Sums of squares for the gap of a 5-state chain with a matrix-product ground state

On an infinite chain with the states |0⟩, |1⟩, |2⟩, |3⟩, |4⟩, Ω has amplitudes ⋯A(s₁)A(s₂)⋯, where
A(0) = [[1,0,0], [0,1,0], [0,0,1]]
A(1) = [[2,0,0], [0,−1,0], [0,0,2]]
A(2) = [[0,1,0], [0,0,1], [1,0,0]]
A(3) = [[0,0,1], [1,0,0], [0,1,0]]
A(4) = [[0,1,0], [0,0,−2], [1,0,0]]
In H = Σhᵢ, each h projects 2 adjacent sites on the kernel of their density matrix in Ω. Bound the bulk gap Δ.

All bounds are rounded outwards (lower ones down, upper ones up). The factor after “at least” comes from the printed bounds, and is rounded down.

The entries of A(s₁)A(s₂) give the 2-site states that occur in Ω:
(1,1): |00⟩ + 2|01⟩ + 2|10⟩ + 4|11⟩ + |23⟩ + |32⟩ + |34⟩ + |43⟩
(1,2): |02⟩ + |04⟩ + 2|12⟩ + 2|14⟩ + |20⟩ − |21⟩ + |33⟩ + |40⟩ − |41⟩
(1,3): |03⟩ + 2|13⟩ + |22⟩ − 2|24⟩ + |30⟩ + 2|31⟩ + |42⟩ − 2|44⟩
(2,1): |03⟩ − |13⟩ + |22⟩ + |24⟩ + |30⟩ + 2|31⟩ − 2|42⟩ − 2|44⟩
(2,2): |00⟩ − |01⟩ − |10⟩ + |11⟩ + |23⟩ + |32⟩ + |34⟩ − 2|43⟩
(2,3): |02⟩ − 2|04⟩ − |12⟩ + 2|14⟩ + |20⟩ + 2|21⟩ + |33⟩ − 2|40⟩ − 4|41⟩
(3,1): |02⟩ + |04⟩ + 2|12⟩ + 2|14⟩ + |20⟩ + 2|21⟩ + |33⟩ + |40⟩ + 2|41⟩
(3,2): |03⟩ + 2|13⟩ + |22⟩ + |24⟩ + |30⟩ − |31⟩ + |42⟩ + |44⟩
(3,3): |00⟩ + 2|01⟩ + 2|10⟩ + 4|11⟩ + |23⟩ + |32⟩ − 2|34⟩ + |43⟩
They span 9 of 25 dimensions. Products of length 2 span all 3×3 matrices and 3 sites have exactly 9 zero-energy states. So on any longer stretch those differ only by their end indices, and Ω is the infinite chain's only one. The range of h, split into the parts P that it does not mix, is the orthogonal complement, spanned by these orthogonal vectors (squared norms in brackets):
P₁: φ₁ = |00⟩ − |23⟩ (2); φ₂ = |01⟩ − |10⟩ (2); φ₃ = |00⟩ − |11⟩ + |23⟩ + |32⟩ + |43⟩ (5); φ₄ = |00⟩ + |23⟩ − 2|32⟩ (6); φ₅ = 2|00⟩ + 15|01⟩ + 15|10⟩ − 12|11⟩ + 2|23⟩ + 2|32⟩ − 18|43⟩ (930)
P₂: φ₆ = |02⟩ − |20⟩ (2); φ₇ = |04⟩ − |40⟩ (2); φ₈ = |02⟩ − |14⟩ + |20⟩ (3); φ₉ = |04⟩ + |21⟩ − 2|33⟩ + |40⟩ − |41⟩ (8); φ₁₀ = |02⟩ + |04⟩ − 4|12⟩ + 2|14⟩ + |20⟩ − |21⟩ + |40⟩ + |41⟩ (26); φ₁₁ = 20|02⟩ − 45|04⟩ + 24|12⟩ + 40|14⟩ + 20|20⟩ − 33|21⟩ − 78|33⟩ − 45|40⟩ + 33|41⟩ (15288)
P₃: φ₁₂ = |03⟩ − |22⟩ (2); φ₁₃ = |31⟩ + |44⟩ (2); φ₁₄ = |13⟩ − |30⟩ − |42⟩ (3); φ₁₅ = 2|24⟩ − 2|30⟩ + |31⟩ + 2|42⟩ − |44⟩ (14); φ₁₆ = 21|03⟩ − 14|13⟩ + 21|22⟩ − 12|24⟩ − 16|30⟩ − 6|31⟩ + 2|42⟩ + 6|44⟩ (1554)

The transfer map E(X) = ΣA(s)XA(s)ᵀ is [[5,2,1], [1,2,5], [2,1,5]] on X₁₁,X₂₂,X₃₃ and [[−1,−1,1], [1,−1,−1], [2,1,5]] on X₁₂,X₂₃,X₃₁ (likewise transposed). From (x − 2)²(x − 8)(x³ − 3x² − 9x − 14)² = 0 its top eigenvalue is λ = 8, with left eigenvector L = diag(13, 7, 16) and right R = diag(1, 1, 1). The next in modulus is 5.23, so the correlation length is 2.35.

Upper bound. Superpose, with phases zˣ = e^(ikx), the states in which site x has B in place of A, where B(0) = 2e₃₁, B(1) = 4e₃₁, B(2) = 3e₂₁, B(3) = 2e₁₁ + e₂₂, B(4) = −e₁₃ − 4e₂₁ in matrix units eᵢⱼ. A term of H feels only the copies with B under it, and each φ with N ≠ 0 contributes:
φ | N = ⟨φ|BA + zAB⟩ | tr(N†LNR)/‖φ‖²
φ₁ | −ze₁₂ − 3e₂₃ + 2e₃₁ | 70
φ₃ | (1+2z)e₁₂ + (−6+z)e₃₁ | 657/5 − 28 cos k
φ₄ | (−4+z)e₁₂ + e₂₃ + (2−2z)e₃₁ | 178/3 − (116/3) cos k
φ₅ | (22−16z)e₁₂ + 80e₂₃ + (28+2z)e₃₁ | 33514/465 − (736/93) cos k
φ₆ | (−3+z)e₂₁ + 2e₃₂ | 67 − 21 cos k
φ₇ | (1−z)e₁₃ + 4e₂₁ + 2e₃₂ | 101 − 13 cos k
φ₈ | 2ze₁₃ + (3+z)e₂₁ − 2e₃₂ | 62 + 14 cos k
φ₉ | (−3−z)e₁₃ + 8e₂₁ + (2−2z)e₃₂ | 353/4 − (25/4) cos k
φ₁₀ | (−3−5z)e₁₃ + (−15+5z)e₂₁ − 4e₃₂ | 1224/13 − (330/13) cos k
φ₁₁ | (−177−35z)e₁₃ + (−300−4z)e₂₁ + (206−78z)e₃₂ | 119.7 − 22.00 cos k
φ₁₂ | −ze₁₁ + (−3+z)e₂₂ + 2e₃₃ | 147/2 − 21 cos k
φ₁₃ | 3e₁₁ − 5e₂₂ − ze₃₃ | 154
φ₁₄ | (−1−z)e₁₁ + (3−z)e₂₂ + 4e₃₃ | 352/3 − (16/3) cos k
φ₁₅ | (−1+2z)e₁₁ − e₂₂ − ze₃₃ | 44/7 − (26/7) cos k
φ₁₆ | (−64+23z)e₁₁ + (−15+35z)e₂₂ + (−14+6z)e₃₃ | 47.61 − (24155/777) cos k
The sum 1263.6 − 209.35 cos k, over λ²tr(LR) = 2304, is the energy per site: 0.4576 at k = 0. Copies 0,1,2,3 sites apart overlap by 63/32, 443/384, 0.834, 0.535, and the Fourier sum of all overlaps is the squared norm per site, 9.035. So Δ ≤ 0.0507. The single mode Σₓe^(ikx)(Oₓ − ⟨O⟩)Ω with O = |1⟩⟨2| and k = 0 gives 0.320. Optimizing B on 1, 2, 3 sites (36, 180, 900 parameters, 7 s) gives Δ ≤ 0.0442, 0.0347, 0.0336 at k = 0.

Lower bounds. Let εₘ be the least nonzero level of m consecutive terms with open ends. Terms more than 1 apart commute, so their products are ≥ 0, and ‖h‖ ≤ 1. Squaring the block and adding its translates, as Knabe did, then gives Δ ≥ (mεₘ − 1)/(m − 1), which no length below makes positive. More flexibly, a semidefinite program makes Σᵢⱼhᵢhⱼ/(m − |i − j|) − γΣhᵢ/m + Y⊗1 − 1⊗Y ≥ 0 on the block, where Y acts on the excited states of m − 1 terms, within each class of strings that they connect. Over all translates Y cancels and only distant products are missing, so H² ≥ γH and Δ ≥ γ.
m | largest matrix | εₘ ≥ | unknowns in Y | γ | seconds
2 | 42 | 0.1042 | 51 | fails (≈ −0.54) | 0.08
3 | 209 | 0.0675 | 2301 | fails (≈ −0.011) | 6

So Δ ≤ 0.0336, and none of these lower bounds is positive. The level ε₃ exceeds Δ by a factor of at least 2.0. A ring of 6 sites has gap 0.0335 (uncertified).